Raising a lower bound with T1 and T2 operators, a few at a time: 4 electrons in 4 orbitals of thioformamide with its H4–N–C–S dihedral at 180°

Thioformamide (CH₃NS, SMILES NC=S), turned about its N–C bond so that the dihedral H4–N–C–S is 180° (from 0°). Bond lengths in Å: N–C 1.34; C–S 1.63. We keep 4 electrons in 4 localized RHF/def2-SVP orbitals, and freeze the other 28. Filled in the mean field: 1 = σ(N–C), 2 = π(C–S). Empty: 3 = π*(N–C–S), 4 = σ*(N–C).

Let a_p and b_p remove an up and a down electron from orbital p, and E_pq = a_p†a_q + b_p†b_q. Then H = Σ h_pq E_pq + ½ Σ (pq|rs) (E_pq E_rs − δ_qr E_ps) is defined by these rounded integrals, with h_pq = h_qp and (pq|rs) = (qp|rs) = (rs|pq). Any others are set to zero. That can drop small repulsion integrals. With that and the rounding, this H is only a model of the active space. Energies are in millihartree.
h11 = −2411, h22 = −1377, h33 = −1367, h44 = −1146, h14 = 31, h23 = 178
(11|11) = 815, (11|22) = 295, (11|33) = 460, (11|44) = 713, (22|22) = 415, (22|33) = 366, (22|44) = 312, (33|33) = 465, (33|44) = 478, (44|44) = 690
(12|12) = 5, (13|13) = 19, (14|14) = 163, (23|23) = 90, (24|24) = 7, (34|34) = 34
(11|14) = 51, (11|23) = −107, (22|14) = −44, (22|23) = 27, (33|14) = −54, (33|23) = −75, (44|14) = 19, (44|23) = −111
(12|13) = −8, (12|24) = −5, (12|34) = 11, (13|24) = 9, (13|34) = −16, (14|23) = 25, (24|34) = −14

E₀ is the lowest energy of this finite-basis H for N↑ = 2 up and N↓ = 2 down electrons. Write u_p = a_p†a_p and d_p = b_p†b_p for the occupations. ⟨H⟩ is linear in the moments, the expectation values of normal-ordered products, which make up the reduced density matrices (RDMs). As H is real, we can take the state to be real, so that a product and its adjoint have the same moment. We also average every state over exchanging up and down, so that ⟨d1⟩ = ⟨u1⟩ and so on. Minimizing ⟨H⟩ over all values of the moments that meet a chosen set of necessary conditions is a semidefinite program, and gives a lower bound (the variational 2-RDM method, or bootstrap).

The N-representability conditions that we impose are:
- Sum rules: ⟨(N↑ − 2)X⟩ = ⟨(N↓ − 2)X⟩ = 0, where X is 1, a_p†a_q or b_p†b_q.
- The square O†O has ⟨O†O⟩ ≥ 0 for every real combination O of the operators in a chosen basis, so that their moment matrix ⟨A†B⟩ is positive semidefinite. It has a block for each way of changing N↑ and N↓, up to exchanging them: a†a (with b†b and 1), a†b, aa, ba, a†a†, a†b†, a and a†. Complete blocks give the P (pair), Q (hole pair) and G (particle–hole) conditions.

For a cubic operator O, the three-body terms cancel in the anticommutator {O†, O} = O†O + OO†, which we take as its square. So ⟨{O†, O}⟩ ≥ 0 is one more condition on the same moments (Erdahl). Cubic operators in the basis get blocks of their own, with entries ⟨{A†, B}⟩. The blocks are a†aa (with b†ba) and b†aa, which if complete give the T2 condition, and aaa and baa, which give T1.

This H is small enough to diagonalize, so we do that first. To make a trial state, we take the main kets of the exact lowest state, and optimize and round their amplitudes. This trial state, which we don't normalize, gives an upper bound. In its kets, pq creates the singlet pair a_p†b_q† + a_q†b_p†, and pp creates a_p†b_p†.
ψ = 1000|11 22⟩ − 135|11 33⟩ − 65|22 44⟩ − 34|11 23⟩ + 9|12 34⟩ − 9|22 33⟩ + 9|33 44⟩ − 5|14 23⟩ + 2|23 44⟩
Its energy is U ≈ −5199.950, and its correlation energy, counted from its first ket, is 24. The orbitals hold 1.99, 1.96, 0.04 and 0.01 electrons. By the gap we mean U minus the lower bound, and by a gain or loss a rise or fall of the lower bound. We also use E₀ to judge our progress and decide when to stop.

We start with every linear and quadratic operator in the basis. The bound is then −5200.823.

At each step we look for single operators or small groups that would rule out the current minimizer, and shortlist them, mainly by cheap estimates that use ψ. We try each candidate by solving again, and keep the one that raises the bound most per operator. Those that we show or work through are picked afterwards: the winner, and a sample that favours large gains and violations. Choices are made before rounding, and ties or very near ties are broken arbitrarily. Gains, losses and computed bounds follow from the rounded gaps, so a very small gain or loss shows as zero. Moments, matrix entries, weights and other diagnostics are each rounded from unrounded values, so they can disagree in the last digits, or show as zero when small. Numbers are computed in floating point unless they are called proved. Proved bounds are rounded outwards, and the windows between them come from the printed numbers, as do percentages. By the minimizer we mean the optimal moments, taken near their analytic centre if they aren't unique.

The dual solution is a certificate: it writes ⟨H⟩ as the bound plus nonnegative terms, such as weighted squares. A term's slack is its value in ψ, so the slacks add up to the gap and show where the bound, or ψ, falls short. In a tight certificate, an operator's square can therefore have a large weight only if the operator nearly annihilates ψ. A certificate's split into squares isn't unique, so squares that we quote in different places can come from different splits.

Step 1. The gap is 0.873. We try 22 candidates, and show 10.
Slack in each block or other part of the certificate, leaving out any that rounds to zero: a†a 0.58, a†b 0.12, aa 0.01, ba 0.09, a†b† 0.07.
Terms with most slack, taking at most one from each block: the square of a1†a2 + b1†b2 − 0.85 a3†a4 − 0.85 b3†b4 + … with weight 26 has 0.34; the square of a2†b3 + 0.8 a3†b3 + 0.65 a1†b4 + 0.26 a2†b2 + … with weight 240 has 0.08.
(a) The minimizer has ⟨u3d3⟩ = 0.0189 (0.0179 in ψ) and ⟨a1†b3†b4a2⟩ = −0.0038 (−0.0018 in ψ; coefficient 44 in ⟨H⟩, counting every term with this moment). For A = b3†a3a2 and B = b4†a3a1,
⟨{A†, A}⟩ = ⟨u3⟩ + ⟨u2u3⟩ − ⟨u2d3⟩ − ⟨u3d3⟩ = −0.00001
⟨{A†, B}⟩ = −⟨a1†b3†b4a2⟩ = 0.0038, ⟨{B†, B}⟩ = ⟨u4⟩ + ⟨u1u3⟩ − ⟨u1d4⟩ − ⟨u3d4⟩ = 0.022
So O = A − 0.2B has ⟨{O†, O}⟩ = −0.00065, against 0.00038 in ψ.
Adding b3†a3a2 and b4†a3a1 gains 0.311, and separately they gain 0.000 and 0.000.
(b) The minimizer has ⟨a1†b3†b4a2⟩ = −0.0038 (−0.0018 in ψ; coefficient 44 in ⟨H⟩) and ⟨u3⟩ = 0.0201 (0.0194 in ψ). For A = b3a4a1 and B = b4a4a2,
⟨{A†, A}⟩ = 1 − ⟨u1⟩ − ⟨u3⟩ − ⟨u4⟩ + ⟨u1u4⟩ + ⟨u1d3⟩ + ⟨u3d4⟩ = −0.00001
⟨{A†, B}⟩ = ⟨a1†b3†b4a2⟩ = −0.0038, ⟨{B†, B}⟩ = 1 − ⟨u2⟩ − 2⟨u4⟩ + ⟨u2u4⟩ + ⟨u2d4⟩ + ⟨u4d4⟩ = 0.022
So O = A + 0.2B has ⟨{O†, O}⟩ = −0.00065, against 0.00038 in ψ.
Adding b3a4a1 and b4a4a2 gains 0.311, and separately they gain 0.000 and 0.000.
(c) The minimizer has ⟨u3⟩ = 0.0201 (0.0194 in ψ) and ⟨a1†b3†b4a2⟩ = −0.0038 (−0.0018 in ψ; coefficient 44 in ⟨H⟩). For A = b4a3a1, B = b3a4a1 and C = b4a4a2,
⟨{A†, A}⟩ = 1 − ⟨u1⟩ − ⟨u3⟩ − ⟨u4⟩ + ⟨u1u3⟩ + ⟨u1d4⟩ + ⟨u3d4⟩ = 0
⟨{A†, B}⟩ = ⟨a3†b4†b3a4⟩ = 0, ⟨{B†, B}⟩ = 1 − ⟨u1⟩ − ⟨u3⟩ − ⟨u4⟩ + ⟨u1u4⟩ + ⟨u1d3⟩ + ⟨u3d4⟩ = 0
⟨{A†, C}⟩ = ⟨a1†a3†a4a2⟩ = −0.0039, ⟨{B†, C}⟩ = ⟨a1†b3†b4a2⟩ = −0.0038, ⟨{C†, C}⟩ = 1 − ⟨u2⟩ − 2⟨u4⟩ + ⟨u2u4⟩ + ⟨u2d4⟩ + ⟨u4d4⟩ = 0.022
So O = A + B + 0.3C has ⟨{O†, O}⟩ = −0.0026, against 0.00041 in ψ.
Adding b4a3a1, b3a4a1 and b4a4a2 gains 0.439, and separately they gain 0.000, 0.000 and 0.000.
Gains from other candidates: a1†a4a2, b1†b2a4 and b4†b3a4 → 0.368; a4†a3a2 and b1†b2a2 → 0.275; b1†a4a1 and b2†a3a1 → 0.297; b1†a4a1, b2†a3a1 and b3†a2a1 → 0.314; b1†a3a2 and b3†a2a1 → 0.200; b3†a3a2, b4†a3a1 and b4†a4a2 → 0.439; b1a3a2 and b2a4a2 → 0.297.
We keep b3†a3a2 and b4†a3a1.

Step 2. The gap is 0.562. We try 23 candidates, and show 7.
Terms with most slack: the square of a3†a4 + b3†b4 − 0.96 a1†a2 − 0.96 b1†b2 + … with weight 11 has 0.17; the square of b3a3 − 0.19 b3a2 − 0.19 b2a3 + 0.13 b4a4 + … with weight 483 has 0.05.
(a) The minimizer has ⟨a3†b4†b3a4⟩ = −0.0002 (0.0002 in ψ; coefficient 68 in ⟨H⟩) and ⟨u2u4⟩ = 0.0038 (0.0043 in ψ). For A = b4†a4a2, B = b3†a3a2 and C = b4†a3a1,
⟨{A†, A}⟩ = ⟨u4⟩ + ⟨u2u4⟩ − ⟨u2d4⟩ − ⟨u4d4⟩ = 0.0003
⟨{A†, B}⟩ = −⟨a3†b4†b3a4⟩ = 0.00017, ⟨{B†, B}⟩ = ⟨u3⟩ + ⟨u2u3⟩ − ⟨u2d3⟩ − ⟨u3d3⟩ = 0.0002
⟨{A†, C}⟩ = ⟨a1†a3†a4a2⟩ = −0.0036, ⟨{B†, C}⟩ = −⟨a1†b3†b4a2⟩ = 0.0022, ⟨{C†, C}⟩ = ⟨u4⟩ + ⟨u1u3⟩ − ⟨u1d4⟩ − ⟨u3d4⟩ = 0.022
So O = A − 0.8B + 0.2C has ⟨{O†, O}⟩ = −0.0011, against 0.00014 in ψ.
Adding b4†a4a2 gains 0.128.
(b) The minimizer has ⟨u3d4⟩ = 0.0011 (0.0004 in ψ) and ⟨a1†b1†b3a3⟩ = −0.017 (−0.009 in ψ; coefficient 38 in ⟨H⟩). For A = b3†a4a1, B = b4†a4a2 and C = b1†a4a3,
⟨{A†, A}⟩ = ⟨u3⟩ + ⟨u1u4⟩ − ⟨u1d3⟩ − ⟨u3d4⟩ = −0.00011
⟨{A†, B}⟩ = −⟨a1†b4†b3a2⟩ = 0.00004, ⟨{B†, B}⟩ = ⟨u4⟩ + ⟨u2u4⟩ − ⟨u2d4⟩ − ⟨u4d4⟩ = 0.0003
⟨{A†, C}⟩ = −⟨a1†b1†b3a3⟩ = 0.017, ⟨{B†, C}⟩ = −⟨a1†b2†b3a4⟩ = 0.018, ⟨{C†, C}⟩ = ⟨u1⟩ − ⟨u1d3⟩ − ⟨u1d4⟩ + ⟨u3u4⟩ = 0.98
So O = A + 0.5B − 0.03C has ⟨{O†, O}⟩ = −0.00067, against 0.00024 in ψ.
Adding b1†a4a3, b3†a4a1 and b4†a4a2 gains 0.446, and separately they gain 0.027, 0.088 and 0.128.
(c) The minimizer has ⟨u3⟩ = 0.0199 (0.0194 in ψ) and ⟨a1†b1†b3a3⟩ = −0.017 (−0.009 in ψ; coefficient 38 in ⟨H⟩). For A = b3a3a2 and B = b1a2a1,
⟨{A†, A}⟩ = 1 − ⟨u2⟩ − 2⟨u3⟩ + ⟨u2u3⟩ + ⟨u2d3⟩ + ⟨u3d3⟩ = −0.00011
⟨{A†, B}⟩ = −⟨a1†b1†b3a3⟩ = 0.017, ⟨{B†, B}⟩ = 1 − 2⟨u1⟩ − ⟨u2⟩ + ⟨u1u2⟩ + ⟨u1d1⟩ + ⟨u1d2⟩ = 0.98
So O = A − 0.02B has ⟨{O†, O}⟩ = −0.00040, against 0.00012 in ψ.
Adding b1a2a1 and b3a3a2 gains 0.305, and separately they gain 0.000 and 0.030.
Gains from other candidates: b1†a4a3 → 0.027; b4†a3a2 → 0.010; b4†a4a3 → 0.003; b3a3a2 → 0.030.
We keep b1a2a1 and b3a3a2.

Step 3. The gap is 0.257. We try 22 candidates, and show 8.
Slack by part: a†a 0.087, a†b 0.043, ba 0.027, a†b† 0.056, b†aa 0.037, baa 0.007.
Terms with most slack: the square of a2†b2† + 0.26 a2†b3† + 0.26 a3†b2† + 0.12 a3†b3† + … with weight 300 has 0.040; the square of a3†b3 − 0.75 a4†b4 − 0.42 a1†b1 + 0.24 a2†b2 + … with weight 58 has 0.040.
(a) The minimizer has ⟨u2u4⟩ = 0.0031 (0.0043 in ψ). For A = b4†a4a2 and B = b4†a3a1,
⟨{A†, A}⟩ = ⟨u4⟩ + ⟨u2u4⟩ − ⟨u2d4⟩ − ⟨u4d4⟩ = −0.00004
⟨{A†, B}⟩ = ⟨a1†a3†a4a2⟩ = −0.0034, ⟨{B†, B}⟩ = ⟨u4⟩ + ⟨u1u3⟩ − ⟨u1d4⟩ − ⟨u3d4⟩ = 0.021
So O = A + 0.2B has ⟨{O†, O}⟩ = −0.00056, against 0.00021 in ψ.
Adding b4†a4a2 gains 0.083.
(b) The minimizer has ⟨u4⟩ = 0.00471 (0.00450 in ψ) and ⟨a1†b1†b2a2⟩ = 0.0021 (0.0012 in ψ; coefficient 10 in ⟨H⟩). For A = b1a4a1 and B = b2a4a2,
⟨{A†, A}⟩ = 1 − 2⟨u1⟩ − ⟨u4⟩ + ⟨u1u4⟩ + ⟨u1d1⟩ + ⟨u1d4⟩ = −0.00006
⟨{A†, B}⟩ = ⟨a1†b1†b2a2⟩ = 0.0021, ⟨{B†, B}⟩ = 1 − 2⟨u2⟩ − ⟨u4⟩ + ⟨u2u4⟩ + ⟨u2d2⟩ + ⟨u2d4⟩ = 0.020
So O = A − 0.1B has ⟨{O†, O}⟩ = −0.00028, against 0.000061 in ψ.
Adding b1a4a1 and b2a4a2 gains 0.041, and separately they gain 0.003 and 0.000.
(c) The minimizer has ⟨u1u3⟩ = 0.0180 (0.0191 in ψ) and ⟨a3†b4†b3a4⟩ = −0.0002 (0.0002 in ψ; coefficient 68 in ⟨H⟩). For A = b4a3a1, B = b3a4a1 and C = b4a4a2,
⟨{A†, A}⟩ = 1 − ⟨u1⟩ − ⟨u3⟩ − ⟨u4⟩ + ⟨u1u3⟩ + ⟨u1d4⟩ + ⟨u3d4⟩ = 0.0000
⟨{A†, B}⟩ = ⟨a3†b4†b3a4⟩ = −0.0002, ⟨{B†, B}⟩ = 1 − ⟨u1⟩ − ⟨u3⟩ − ⟨u4⟩ + ⟨u1u4⟩ + ⟨u1d3⟩ + ⟨u3d4⟩ = 0.0002
⟨{A†, C}⟩ = ⟨a1†a3†a4a2⟩ = −0.0034, ⟨{B†, C}⟩ = ⟨a1†b3†b4a2⟩ = −0.0020, ⟨{C†, C}⟩ = 1 − ⟨u2⟩ − 2⟨u4⟩ + ⟨u2u4⟩ + ⟨u2d4⟩ + ⟨u4d4⟩ = 0.021
So O = A + 0.6B + 0.2C has ⟨{O†, O}⟩ = −0.0012, against 0.00014 in ψ.
Adding b4a3a1, b3a4a1 and b4a4a2 gains 0.141, and separately they gain 0.020, 0.000 and 0.018.
Gains from other candidates: a1†a4a2, b2†b1a4 and b3†b4a4 → 0.072; b1†a3a2 → 0.003; b2†a4a1 → 0.044; b3†a4a1 → 0.000; b4a3a1 → 0.020.
We keep b4†a4a2, which takes two electrons from π(C–S) and σ*(N–C) and puts one into σ*(N–C).

Step 4. The gap is 0.174. We try 22 candidates, and show 10.
Terms with most slack: the square of b3†a3a2 − 0.36 b4†a4a2 − 0.14 b4†a3a1 with weight 780 has 0.051; the square of a1†a4 + b1†b4 − 0.34 u2 + 0.67 + … with weight 381 has 0.027; the square of a2†b2† + 0.19 a2†b3† + 0.19 a3†b2† + 0.12 a3†b3† + … with weight 347 has 0.023.
(a) The minimizer has ⟨u3⟩ = 0.01961 (0.01935 in ψ). For A = b2a3a2 and B = b1a3a1,
⟨{A†, A}⟩ = 1 − 2⟨u2⟩ − ⟨u3⟩ + ⟨u2u3⟩ + ⟨u2d2⟩ + ⟨u2d3⟩ = −0.00003
⟨{A†, B}⟩ = ⟨a1†b1†b2a2⟩ = 0.00170, ⟨{B†, B}⟩ = 1 − 2⟨u1⟩ − ⟨u3⟩ + ⟨u1u3⟩ + ⟨u1d1⟩ + ⟨u1d3⟩ = 0.023
So O = A − 0.1B has ⟨{O†, O}⟩ = −0.00014, against 0.000072 in ψ.
Adding b1a3a1 and b2a3a2 gains 0.039, and separately they gain 0.000 and 0.008.
(b) The minimizer has ⟨a1†a3†a4a2⟩ = −0.00304 (−0.00273 in ψ; coefficient −56 in ⟨H⟩). For A = b4†a4a2, B = b4†a3a1 and C = b1†a4a3,
⟨{A†, A}⟩ = ⟨u4⟩ + ⟨u2u4⟩ − ⟨u2d4⟩ − ⟨u4d4⟩ = 0.000402
⟨{A†, B}⟩ = ⟨a1†a3†a4a2⟩ = −0.00304, ⟨{B†, B}⟩ = ⟨u4⟩ + ⟨u1u3⟩ − ⟨u1d4⟩ − ⟨u3d4⟩ = 0.0229
⟨{A†, C}⟩ = −⟨a1†b2†b3a4⟩ = 0.0154, ⟨{B†, C}⟩ = ⟨a1†b1†b4a4⟩ = −0.065, ⟨{C†, C}⟩ = ⟨u1⟩ − ⟨u1d3⟩ − ⟨u1d4⟩ + ⟨u3u4⟩ = 0.98
So O = A + 0.1B − 0.01C has ⟨{O†, O}⟩ = −0.000057, against 0.000018 in ψ.
Adding b1†a4a3 gains 0.043.
(c) The minimizer has ⟨u3⟩ = 0.01961 (0.01935 in ψ). For A = b1a4a3 and B = b3a3a2,
⟨{A†, A}⟩ = 1 − ⟨u1⟩ − ⟨u3⟩ − ⟨u4⟩ + ⟨u1d3⟩ + ⟨u1d4⟩ + ⟨u3u4⟩ = −0.00001
⟨{A†, B}⟩ = −⟨a1†b4†b2a3⟩ = 0.00018, ⟨{B†, B}⟩ = 1 − ⟨u2⟩ − 2⟨u3⟩ + ⟨u2u3⟩ + ⟨u2d3⟩ + ⟨u3d3⟩ = 0.00009
So O = A − 0.8B has ⟨{O†, O}⟩ = −0.00024, against 0.000029 in ψ.
Adding b1a4a3 gains 0.012.
Gains from other candidates: b1†a2a1 → 0.035; b1†a3a1 → 0.004; b1†a3a2 and b2†a3a1 → 0.013; b1†a4a2 → 0.011; b2†a4a1 → 0.025; b3†a4a1 → 0.000; b4a4a2 → 0.014.
We keep b1†a4a3, which takes two electrons from π*(N–C–S) and σ*(N–C) and puts one into σ(N–C). The new certificate has b1†a4a3 in the square of b3†a3a2 − 0.48 b4†a4a2 − 0.13 b4†a3a1 + 0.007 b1†a4a3, with weight 679, and its cross terms with b1†a4a3 supply 10 of the coefficient 36 of ⟨a1†b2†b4a3⟩ in ⟨H⟩.

In tables, O combines the new operators, and perhaps some already in the basis, so that its square has a negative average at the minimizer.

Step 5. The gap is 0.131. We try 23 candidates, and show 6.
add | O | ⟨{O†, O}⟩ | in ψ | gain
b1†a2a1 | b1†a2a1 + 0.7 b3†a3a2 | −0.00032 | 0.000003 | 0.025
b3†a4a1 | b3†a4a1 − 0.5 b4†a4a2 | −0.000042 | 0.000052 | 0.015
b3a3a1, b4a4a1 | b4a4a1 − 0.1 b3a3a1 | −0.000071 | 0.00018 | 0.003
b2a4a1, b3a4a1, b1a4a3 | b1a4a3 + 0.7 b3a4a1 − 0.3 b2a4a1 | −0.00038 | 0.000018 | 0.026
b2a3a2 | b3a3a2 + 0.8 b2a3a2 − 0.01 b1a2a1 | −0.000072 | 0.000047 | 0.008
b1a4a3 | b1a4a3 − 0.8 b3a3a2 | −0.00028 | 0.000029 | 0.013
We keep b1†a2a1, which takes two electrons from σ(N–C) and π(C–S) and puts one into σ(N–C). The new certificate has b1†a2a1 in the square of b1†a2a1 − 0.54 b4†a4a2 + 0.06 b3†a3a2 − 0.021 b4†a3a1 + …, with weight 594, and its cross terms with b1†a2a1 supply 25 of the coefficient 100 of ⟨a1†b3†b2a4⟩ in ⟨H⟩.

Step 6. The gap is 0.106. We try 22 candidates, and show 7.
(a) The minimizer has ⟨a1†b1†b2a2⟩ = 0.0016 (0.0012 in ψ; coefficient 10 in ⟨H⟩). For A = b1a4a1 and B = b2a4a2,
⟨{A†, A}⟩ = 1 − 2⟨u1⟩ − ⟨u4⟩ + ⟨u1u4⟩ + ⟨u1d1⟩ + ⟨u1d4⟩ = 0.000050
⟨{A†, B}⟩ = ⟨a1†b1†b2a2⟩ = 0.00156, ⟨{B†, B}⟩ = 1 − 2⟨u2⟩ − ⟨u4⟩ + ⟨u2u4⟩ + ⟨u2d2⟩ + ⟨u2d4⟩ = 0.0198
So O = A − 0.1B has ⟨{O†, O}⟩ = −0.000064, against 0.000061 in ψ.
Adding b1a4a1 and b2a4a2 gains 0.015, though neither helps alone.
(b) The minimizer has ⟨u3d4⟩ = 0.0015 (0.0004 in ψ). For A = b1†a2a1 and B = b3†a4a1,
⟨{A†, A}⟩ = ⟨u1⟩ + ⟨u1u2⟩ − ⟨u1d1⟩ − ⟨u1d2⟩ = 0.00007
⟨{A†, B}⟩ = −⟨a1†b4†b2a3⟩ = 0.00019, ⟨{B†, B}⟩ = ⟨u3⟩ + ⟨u1u4⟩ − ⟨u1d3⟩ − ⟨u3d4⟩ = 0.00008
So O = A − B has ⟨{O†, O}⟩ = −0.00023, against 0.000040 in ψ.
Adding b3†a4a1 gains 0.025.
(c) The minimizer has ⟨u3d4⟩ = 0.0015 (0.0004 in ψ). For A = b4†a4a3 and B = b2†a4a1,
⟨{A†, A}⟩ = ⟨u4⟩ + ⟨u3u4⟩ − ⟨u3d4⟩ − ⟨u4d4⟩ = 0.00000
⟨{A†, B}⟩ = −⟨a1†b4†b2a3⟩ = 0.00019, ⟨{B†, B}⟩ = ⟨u2⟩ + ⟨u1u4⟩ − ⟨u1d2⟩ − ⟨u2d4⟩ = 0.00011
So O = A − 0.8B has ⟨{O†, O}⟩ = −0.00023, against 0.000029 in ψ.
Adding b2†a4a1 and b4†a4a3 gains 0.020, and separately they gain 0.012 and 0.006.
Gains from other candidates: b2†a3a2 → 0.009; b4†a2a1 → 0.019; b4a2a1 → 0.001; b1a3a1, b2a4a1 and b1a4a3 → 0.013.
We keep b3†a4a1, which takes two electrons from σ(N–C) and σ*(N–C) and puts one into π*(N–C–S). Since b3†a4a1 takes an electron from the nearly empty σ*(N–C), and its adjoint puts an electron into the nearly full σ(N–C), both nearly annihilate ψ, and its square averages to only 0.0001 there. The new certificate has b3†a4a1 in the square of b3†a4a1 − 0.07 b1†a2a1 + 0.05 b4†a4a2 − 0.008 b1†a4a3 + …, with weight 1341, and its cross terms with b3†a4a1 supply 22 of the coefficient 38 of ⟨a1†b1†b3a3⟩ in ⟨H⟩.

Step 7. The gap is 0.081. We try 23 candidates, and show 7.
Terms with most slack: the square of a1†a4 + b1†b4 − 0.77 a2†a3 + 0.89 + … with weight 155 has 0.018; the square of b4†a4a2 − 0.73 b3†a3a2 + 0.6 b3†a4a1 − 0.21 b1†a2a1 + … with weight 403 has 0.016.
add | O | ⟨{O†, O}⟩ | in ψ | gain
b1†a3a1 | b1†a2a1 + 0.6 b3†a3a2 + 0.3 b1†a3a1 | −0.000036 | 0.000035 | 0.014
b1†a3a1, b1†a4a2, b2†a3a2 | b2†a3a2 − 0.9 b1†a3a1 − 0.2 b1†a4a2 | −0.00057 | 0.00015 | 0.029
b1†a3a1, b2†a3a2 | b1†a2a1 − 0.6 b2†a3a2 + 0.3 b1†a3a1 + 0.1 b4†a3a1 | −0.00010 | 0.00020 | 0.019
b2†a3a2 | b1†a2a1 − 0.6 b2†a3a2 + 0.6 b3†a3a2 | −0.000077 | 0.000057 | 0.004
b4†a2a1 | (no short one found with round coefficients and a sizeable violation) | – | – | 0.017
b4a2a1 | b3a3a2 + 0.8 b4a2a1 − 0.01 b1a2a1 | −0.00010 | 0.000029 | 0.003
b1a3a1, b2a4a1, b1a4a2 | b2a4a1 + 0.9 b1a4a2 + 0.2 b1a3a1 | −0.00057 | 0.00015 | 0.003
We keep b4†a2a1, which takes two electrons from σ(N–C) and π(C–S) and puts one into σ*(N–C). The new certificate has b4†a2a1 in the square of b4†a4a2 − 0.44 b3†a3a2 + 0.24 b1†a2a1 + 0.005 b4†a2a1 + …, with weight 623.

With 9 operators added, the bound is −5200.014 and the gap is 0.064. We stop here, because little is left to gain in this way.

Gains from completing one block: a†aa → 0.054; b†aa → 0.043; aaa → 0.000; baa → 0.043.
Completing every cubic block would leave a gap of 0.010.

The sum-of-squares certificate for the conditions that we chose, rounded to rational numbers and verified in exact arithmetic, proves E₀ ≥ −5200.015. These are some of its main squares:
weight | operator | slack
1296 | a1†b4 − 0.08 a1†b1 − 0.07 a4†b1 − 0.06 a4†b4 + … | 0.005
338 | b1†b4 + 0.72 a1†a4 + 0.18 b2†b3 + 0.24 + … | 0.007
274 | a2†b2† + 0.25 a2†b3† + 0.25 a3†b2† + 0.12 a3†b3† + … | 0.013
154 | a2†a3 + 0.92 b2†b3 + 0.44 d2 − 0.77 + … | 0.015
1336 | b3†a4a1 − 0.08 b1†a2a1 + 0.05 b4†a4a2 + … | 0.003
822 | b4†a4a2 + 0.11 b4†a3a1 − 0.06 b3†a3a2 − 0.05 b1†a2a1 + … | 0.003
To see why a1†b4 and a4†b1 go together, note that a1†b4|22 44⟩ = −a4†b1|11 22⟩. These kets have amplitudes −65 and 1000 in ψ, so they cancel in a1†b4 − 0.065 a4†b1. Its square averages to 0.000079 in ψ, against 0.0043 for a1†b4 alone.
Note that a2†b2†|11 33⟩ = a3†b3†|11 22⟩. These kets have amplitudes −135 and 1000 in ψ, so they cancel in a2†b2† + 0.14 a3†b3†. Its square averages to 0.00002 in ψ, against 0.018 for a2†b2† alone.
Since a2†a3 puts an electron into the nearly full π(C–S), it nearly annihilates ψ, and its square averages to only 0.019 there.

With the trial state, we have proved −5200.015 ≤ E₀ ≤ −5199.950, a window of 0.065, or 0.27% of ψ's correlation energy. Our earlier diagonalization gave E₀ ≈ −5199.960, so the lower bound is off by 0.055 and the upper by 0.010.